The magnetization curve of the spin-½ Heisenberg dimer–plaquette chain

Each cell n ∈ ℤ has spins aₙ, bₙ, cₙ and dₙ of length ½ (ħ = 1), and

H = H₀ − h Sᶻ_total, with H₀ = Σₙ [aₙ·bₙ + aₙ·cₙ + bₙ·dₙ + cₙ·dₙ + 2 bₙ·cₙ + 0.25 dₙ·aₙ₊₁].

Bound M, the ground state's Sᶻ per cell, for h ≥ 0.

Bounds on energies, M and h are rounded outwards (lower ones down, upper ones up).

Let e(h) be the ground-state energy per cell. At h = 3, the translates of

K = a₁·b₁ + a₁·c₁ + b₁·d₁ + c₁·d₁ + 2 b₁·c₁ + 0.25 d₁·a₂ − 1.5 aᶻ₁ − 1.5 aᶻ₂ − 3 bᶻ₁ − 3 cᶻ₁ − 3 dᶻ₁

add up to H. The lowest sectors of K begin at −1.573 for total Sᶻ = −½ (10 states), −3.073 for ½ (10), −4.4375 for 3/2 (5) and −4.4375 for 5/2 (1). So e(3) ≥ −4.4375.

Below, L ≤ e comes in the same way from clusters of up to ten spins, with the best added operator that cancels between translates. A matrix-product state with ⟨H₀⟩ ≤ ε and magnetization m (both rounded safely) gives e ≤ U = ε − hm, rounded up. Reversing all spins shows that M ≥ 0 for h > 0. A ground state at h is a trial state at h′, so (h′ − h)M ≤ U(h) − L(h′), and the best h′ on each side gives the last column. A cluster certificate proves M = 2 for h > 3.001.

h | ε | m | U | L | proved M
0 | −1.68749 | 0 | −1.68749 | −1.68751 | within ±0.00008
0.25 | −1.43749 | 1 | −1.68749 | −1.68751 | 0 to 1.01
0.5 | −1.43749 | 1 | −1.93749 | −1.93751 | 0.99992 to 1.00001
0.75 | −1.43749 | 1 | −2.18749 | −2.18751 | 0.99996 to 1.00001
1 | −1.43749 | 1 | −2.43749 | −2.43751 | 0.99997 to 1.00001
1.25 | −1.43749 | 1 | −2.68749 | −2.68751 | 0.99998 to 1.00001
1.5 | −1.43749 | 1 | −2.93749 | −2.93751 | 0.99998 to 1.00001
1.75 | −1.43749 | 1 | −3.18749 | −3.18751 | 0.99998 to 1.00001
2 | −1.43749 | 1 | −3.43749 | −3.43751 | 0.99998 to 1.00001
2.25 | −1.43749 | 1 | −3.68749 | −3.68751 | 0.99999 to 1.00002
2.5 | −1.43749 | 1 | −3.93749 | −3.93751 | 0.99999 to 1.00002
2.75 | −1.43749 | 1 | −4.18749 | −4.18751 | 0.99999 to 1.00004
3 | −1.43749 | 1 | −4.43749 | −4.4375 | 0.99 to 2
3.25 | 1.5625 | 2 | −4.9375 | −4.9375 | 2

The trial energy −1.43749 − h exceeds L(0.25) by at most 0.00002 and L(3) by at most 0.00001, so 1 − 0.00002/(h − 0.25) ≤ M ≤ 1 + 0.00001/(3 − h) in between. For 0.9375 ≤ h ≤ 2.3125, this keeps M within 0.99997 to 1.00002, where 1 is 1/2 of saturation. The trial state at h = 0.25 has, averaged over n, ⟨aᶻₙ⟩ = 0.500, ⟨bᶻₙ⟩ = 0.000, ⟨cᶻₙ⟩ = 0.000, ⟨dᶻₙ⟩ = 0.500, ⟨aₙ·bₙ⟩ = 0.000, ⟨aₙ·cₙ⟩ = 0.000, ⟨bₙ·dₙ⟩ = 0.000, ⟨cₙ·dₙ⟩ = 0.000, ⟨bₙ·cₙ⟩ = −0.750 and ⟨dₙ·aₙ₊₁⟩ = 0.250.

At h = 1.75, the rows 0.25 and 3 give (−1.68751 + 3.18749)/1.5 ≤ M ≤ (−3.18749 + 4.4375)/1.25.

The rounded table can't prove an exactly flat plateau, but it limits how wide one can be. A state of magnetization M has ⟨H₀⟩ ≥ L + hM for every row of the first table. To be a ground state it must lie at or below every trial energy, which is possible only between the fields listed here for chosen values of M.

M | ⟨H₀⟩ ≥ | lowest h | highest h
0 | −1.68751 | 0 | (−1.43749 + 1.68751)/1 ≤ 0.26
1 | −1.4375 | (−1.4375 + 1.68749)/1 ≥ 0.24 | (1.5625 + 1.4375)/(2 − 1) ≤ 3.00